Extended Bose–Hubbard model on the chain with third neighbours at filling 1/3

Each site of the infinite chain with third neighbours (short bonds join i to i + 1, and long bonds i to i + 3) holds any number of bosons, n = b†b. A site has 2 short bonds and 2 long bonds.
H = −Σ_short K_ij − ½ Σ_long K_ij + 3 Σ_short n_i n_j + (3/2) Σ_long n_i n_j + Σ u_i, with K_ij = b_i†b_j + h.c. and u = 6n(n − 1).
Bound e, the lowest energy per site at mean density ⟨n⟩ = 1/3.

Bounds and percentage ranges are rounded outwards (lower ends down, upper ends up). Gaps and other percentages come from the printed numbers.

Anderson's bound writes H as a sum of overlapping cluster Hamiltonians h, each at least its lowest level. A chemical potential handles the density: replacing u by v = u + 3n shifts e by 1. Each h conserves N = Σ n, so small N can be diagonalized (levels at or near the minimum are rounded down, to certified floors). For the tail of large N, h is bounded by a sum of one-site floors, since ±K_ij ≤ n_i + n_j, and n_i n_j ≥ 0.
A short bond has h = −K₁₂ + 3n₁n₂ + (1/3)(v₁ + v₂). On |1, 1⟩, |2, 0⟩ (symmetrized) it is [5, −2; −2, 6]. For N = 0…2 the lowest levels are 0, −0.0001, 3.438. For whole n the floor is 2n² − 2n ≥ 0 on each end, so h ≥ 0 for all N.
A long bond has 1/2 times the h of a short bond.
So e ≥ −1 − 0.0001 − 0.0001 ≥ −1.001.

For the star of bonds around a site, let h be 0.55u + 0.1n at the centre, plus the mean of 0.24u − 0.18n − K + 3n n_centre over its 2 short neighbours, plus the mean of 0.21u − 0.29n − 0.5K + 1.5n n_centre over its 2 long neighbours. For N = 0…5 the lowest levels are 0, −0.798, −0.8028, −0.771, −0.691, 0.316, and none is below 1.476 from there to N = 8. For whole n the floor is 3.3n² − 4.7n ≥ n − 2.4 on the centre, 0.72n² − 1.31n ≥ n − 1.74 on each of 2 tips and 0.63n² − 1.025n ≥ n − 1.53 on each of 2 tips, so h ≥ N − 8.94, which is at least 0.06 from N = 9 on. The stars add up to H with u replaced by u − 0.37n, so e ≥ 37/300 − 0.8028 ≥ −0.680.

Trial states bound e from above. The best Gutzwiller product of one-site states that was found has probabilities P(0), P(1), … ≈ 0.673, 0.321, 0.006, <0.001, … with |⟨b⟩| = 0.53. From its unrounded amplitudes, on-site energy 0.0771, neighbours' interaction 0.5 and hopping −0.8395 give e ≤ −0.262. Products of clusters of 2 sites, holding 1/2 of the short bonds, give −0.355. Matrix-product states of bond dimension 2, 4, 8 and 12 give −0.468, −0.520, −0.529 and −0.530.

In the table, a cluster's bonds first have equal weights within a class, each with its share of its ends. Then each u, n, K_ij and n_i n_j gets its own weight. The chemical potential is optimized for every entry. Sectors up to the listed N are certified one by one, on symmetric states, which hold the lowest level by Perron–Frobenius. Two 4-rings on one bond include any other bond among their sites. A double star is a bond and every bond that touches it. 'With all neighbours' adds every adjacent site, and all bonds among them. An asterisk means that the tail's floor is reached, so a higher N could do better. Reweighting the 10 consecutive sites stalled, so that entry is the best found with some weights left unoptimized (below). Gaps from the reweighted bounds to −0.530 are relative to T = 0.799, the size of the hopping energy in the matrix-product state.
clusters | sites | N ≤ | states in the largest sector | e ≥ (equal) | e ≥ (reweighted) | gap | seconds
bonds | 2, 2 | 24 | 13 | −1.001 | −1.001 | 59% | 0.2
4-rings | 4, 4 | 5 | 28 | −0.746 | −0.743 | 27% | 0.1
4 consecutive sites | 4 | 5 | 28 | −0.754 | −0.743 | 27% | 0.1
stars | 5 | 7 | 120 | −0.790 | −0.678* | 19% | 0.3
5 consecutive sites | 5 | 6 | 110 | −0.667 | −0.666 | 17% | 0.1
two 4-rings on one bond | 6, 6 | 14 | 11628 | −0.700 | −0.653* | 15% | 50
6 consecutive sites | 6 | 14 | 5832 | −0.674 | −0.651* | 15% | 2
7 consecutive sites | 7 | 12 | 9324 | −0.618 | −0.600 | 8.8% | 3
double stars | 8, 8 | 18 | 80643 | −0.720 | −0.611 | 10% | 130
8 consecutive sites | 8 | 13 | 38760 | −0.605 | −0.581 | 6.4% | 17
bonds with all neighbours | 8, 8 | 13 | 38760 | −0.621 | −0.581 | 6.4% | 50
9 consecutive sites | 9 | 15 | 245322 | −0.611 | −0.584* | 6.8% | 360
10 consecutive sites | 10 | 13 | 248710 | −0.587 | −0.569* | 4.9% | 230

For the 10 consecutive sites, leaving the weights of n, of u or of the bonds unoptimized gives −0.569, −0.570 or −0.584. With all weights free, also making equivalent sites agree on every P(n) up to n = 4 gives −0.568. Thus −0.568 ≤ e ≤ −0.530, and the Gutzwiller bound is too high by 33% to 39% of T.

With the hopping scaled by s, using reweighted 7 consecutive sites:
s | e ≥ | Gutzwiller e ≤ | its largest |⟨b⟩|
1/4 | −0.079 | −0.010 | 0.48
1/2 | −0.217 | −0.045 | 0.50
3/4 | −0.397 | −0.115 | 0.54
5/4 | −0.815 | −0.475 | 0.54
3/2 | −1.037 | −0.694 | 0.54
2 | −1.497 | −1.145 | 0.55
As e is concave in s, the true hopping energy at s = 1 is at least (−1.497 + 0.53)/1 = −0.967 and at most (−0.53 + 0.217)/0.5 = −0.626.